Lowest level of an undecomino with free and hard walls

A B · · ·
C D E F G
H I J K ·

In the union of these 11 unit squares, a particle has the energy ∫|∇ψ|² + ∮αψ², so that ∂ψ/∂n + αψ = 0 on the boundary. Here α = ∞ (hard, ψ = 0) along the top of AB, the right of G and the bottom of G; and α = 0 (free, or Neumann) on every other wall. Bound the lowest eigenvalue λ, in the continuum. How does λ respond to a change of one wall?

Bounds are rounded outwards (lower ones down, upper ones up). Gaps come from the printed bounds.

Along a straight run of squares, the energy per unit probability is at least the lowest level of an interval with the same length and end coefficients.

direction | runs | length | α at the ends | level ≥
along x | AB | 2 | 0, 0 | 0
along x | CDEFG | 5 | 0, ∞ | 0.098
along x | HIJK | 4 | 0, 0 | 0
along y | ACH, BDI | 3 | 0, ∞ | 0.274
along y | EJ, FK | 2 | 0, 0 | 0
along y | G | 1 | 0, ∞ | 2.467

No square's two runs are cheaper than J's, so slicing gives only λ ≥ 0.

From above, try a piecewise bilinear ψ with these corner values:

 0  0  0  ·  ·  ·
10 10 11  9  4  0
17 17 15 11  0  0
20 19 16 11  9  ·

Summed over A to K, ∫|∇ψ|² = (600 + 664 + 294 + 192 + 112 + 426 + 64 + 40 + 52 + 124 + 456)/6 = 504 and ∫ψ² = (1200 + 1324 + 6708 + 6414 + 4816 + 1500 + 64 + 12010 + 10126 + 6382 + 2370)/36 = 8819/6. So λ ≤ 3024/8819 ≤ 0.3429.

Hersch's method gives each shared edge its own number p, and adds p∫ψ² over that edge to the energy on one side and −p∫ψ² on the other, which changes nothing in total. Each square then separates into intervals with these Robin coefficients at their ends (α at walls), and λ is at least the lowest square's level. The table gives each interval's two coefficients and its ground state, with rounded constants and coordinates measured within the square, and adds up the exact levels, each rounded down.

square | x ends: ground state | y ends: ground state | level ≥
A | (0, −0.08): cosh(0.287x) | (−0.89, ∞): sin(0.568(1−y)) | −0.083 + 0.322 = 0.239
B | (0.08, 0): cos(0.279(1−x)) | (−0.94, ∞): sin(0.422(1−y)) | 0.077 + 0.177 = 0.254
C | (0, −0.03): cosh(0.174x) | (−0.3, 0.89): sin(0.519(1−y) + 0.53) | −0.031 + 0.269 = 0.238
D | (0.03, −0.2): cosh(0.432x + 0.070) | (−0.21, 0.94): cos(0.653y + 0.31) | −0.187 + 0.425 = 0.238
E | (0.2, 0.21): cos(0.630x − 0.31) | (−0.15, 0): cosh(0.397(1−y)) | 0.396 − 0.158 = 0.238
F | (−0.21, 1.65): sin(0.852(1−x) + 0.48) | (−0.42, 0): cosh(0.697(1−y)) | 0.726 − 0.486 = 0.240
G | (−1.65, ∞): sinh(1.49(1−x)) | (∞, 0): sin(πy/2) | −2.223 + 2.467 = 0.244
H | (0, −0.03): cosh(0.174x) | (0, 0.3): cos(0.522y) | −0.031 + 0.272 = 0.241
I | (0.03, 0.02): cos(0.223x − 0.13) | (0, 0.21): cos(0.443y) | 0.049 + 0.196 = 0.245
J | (−0.02, 0.12): cos(0.307x + 0.065) | (0, 0.15): cos(0.378y) | 0.094 + 0.142 = 0.236
K | (−0.12, 0): cosh(0.353(1−x)) | (0, 0.42): cos(0.606y) | −0.125 + 0.367 = 0.242

Hence λ ≥ 0.236, set by J. Subdividing tightens this. Each row below uses the optimal p on its grid for the lower bound, and Rayleigh–Ritz with piecewise biquadratic functions for the upper one. Graded parts grow as 1:3:5:… from both ends.

parts per side | numbers p | functions | lower | upper | gap/upper | time
1 | 14 | 51 | 0.241 | 0.307 | 21% | 7 ms
2 equal | 72 | 191 | 0.255 | 0.299 | 15% | 20 ms
4 graded | 320 | 735 | 0.270 | 0.291 | 7.2% | 40 ms
8 graded | 1344 | 2879 | 0.2786 | 0.2869 | 2.9% | 0.1 s
16 graded | 5504 | 11391 | 0.2821 | 0.2856 | 1.2% | 0.6 s

With a single wall changed, the same two methods give these enclosures of λ, for seven of the eight walls.

wall | α | lower | upper
bottom of G | ∞ → 0 | 0.2221 | 0.2223
right of G | ∞ → 0 | 0.2762 | 0.2816
top of AB | ∞ → 0 | 0.0715 | 0.0736
bottom of HIJK | 0 → ∞ | 1.059 | 1.064
left of ACH | 0 → ∞ | 0.494 | 0.507
right of K | 0 → ∞ | 0.3569 | 0.3572
right of B | 0 → ∞ | 0.352 | 0.365